Two-photon Rabi model: bounds on ⟨σz⟩

A doublet (σz = ±1, σ₊ = σ₋† = |↑⟩⟨↓|) couples to an untruncated oscillator a. In units of a's quantum,
H = a†a + σz + 0.1(a² + a†²)(σ₊ + σ₋).
Enclose ⟨σz⟩ in the lowest of the states that H connects to |0,↑⟩ (no quanta).

Bounds are rounded outwards (lower ones down, upper ones up), and pivots are rounded down. Widths come from the printed numbers.

a²σ₋ annihilates |0,↑⟩, and a†²σ₋ and a†²σ₊ alternately generate |0,↑⟩, |2,↓⟩, |4,↑⟩, |6,↓⟩, |8,↑⟩, …. In this chain d(n) = ⟨n|H|n⟩ and β(n) = ⟨n−1|H|n⟩², counting sites from 0.
|4j,↑⟩: d(2j) = 4j + 1, β(2j) = 0.01(4j)(4j−1).
|4j+2,↓⟩: d(2j+1) = (4j+2) − 1 = 4j + 1, β(2j+1) = 0.01(4j+2)(4j+1).
Thus d = 1, 1, 5, 5, 9, 9, 13, 13, … and β = 0, 0.02, 0.12, 0.3, 0.56, 0.9, 1.32, 1.82, ….

The lowest state is a trial state for H + εσz, whose lowest level therefore obeys E(ε) ≤ E(0) + ε⟨σz⟩. So E(0) is needed from above, and E(±ε) from below. The state ψ = (90, −100, 8, −1) has Σψ² = 18165 and Σdψ² = 8100 + 10000 + 320 + 5 = 18425, and the links subtract 2(9000√0.02 + 800√0.12 + 8√0.3) ≥ 3108.6, so ⟨H⟩ ≤ (18425 − 3108.6)/18165 ≤ 0.8432. Its own value of σz, (8100 − 10000 + 64 − 1)/18165 ≈ −0.101, is no bound.

For ε = 0.05, d(2j) = 4j + 1.05 and d(2j+1) = 4j + 0.95. For any weight q > 0, a link can lower the energy by at most qψ(n)² + (β/q)ψ(n−1)², by a completed square. So H ≥ diag R, with R(n) = d(n) − q(n) − β(n+1)/q(n+1) and q(0) = 0. The weights q(2j) = 0.625(4j) and q(2j+1) = 0.625(4j+2) give
R(2j) = 4j + 1.05 − 0.625(4j) − 0.016(4j+1) = 1.436j + 1.034,
R(2j+1) = 4j + 0.95 − 0.625(4j+2) − 0.016(4j+3) = 1.436j − 0.348.
Beyond site 3, R(n) ≥ R(5) = 2.524 ≥ x = 0.83, so there the pivots of H − x, eliminated inwards by p(n) = d(n) − x − β(n+1)/p(n+1), are at least q(n). From q(4) = 5, rounding down:
p(3): 4.12 − 0.56/5 → 4.008
p(2): 4.22 − 0.3/4.008 → 4.1451
p(1): 0.12 − 0.12/4.1451 → 0.091
p(0): 0.22 − 0.02/0.091 → 0.0002
All are positive, so E(0.05) ≥ 0.83.

For ε = −0.05, d(2j) = 4j + 0.95 and d(2j+1) = 4j + 1.05. The same q gives R(2j) = 1.436j + 0.934 and R(2j+1) = 1.436j − 0.248. Beyond site 3, R(n) ≥ R(5) = 2.624 ≥ x = 0.8393, and from q(4) = 5:
p(3): 4.2107 − 0.56/5 → 4.0987
p(2): 4.1107 − 0.3/4.0987 → 4.0375
p(1): 0.2107 − 0.12/4.0375 → 0.1809
p(0): 0.1107 − 0.02/0.1809 → 0.0001
So E(−0.05) ≥ 0.8393.

Hence ⟨σz⟩ ≥ (0.83 − 0.8432)/0.05 = −0.264 and ⟨σz⟩ ≤ (0.8432 − 0.8393)/0.05 = 0.078. With more digits in the energies:
last site kept | ε | lower | upper | width/range of σz
1 | ±0.1 | −0.71 | 0.44 | 0.58
1 | ±0.01 | −2.81 | 2.47 | 2.6
1 | ±0.001 | −26.2 | 25.9 | 26
3 | ±0.1 | −0.40 | 0.24 | 0.32
3 | ±0.01 | −0.134 | −0.063 | 0.036
3 | ±0.001 | −0.111 | −0.087 | 0.012
6 | ±0.1 | −0.40 | 0.24 | 0.32
6 | ±0.01 | −0.134 | −0.064 | 0.035
6 | ±0.001 | −0.1025 | −0.0955 | 0.0035

The curvature −E″(0) ≈ 6.9 adds about 6.9|ε| to the width at small ε, while errors in the energies are divided by |ε|. From the row with last site 6 and ε = ±0.001, −0.1025 ≤ ⟨σz⟩ ≤ −0.0955.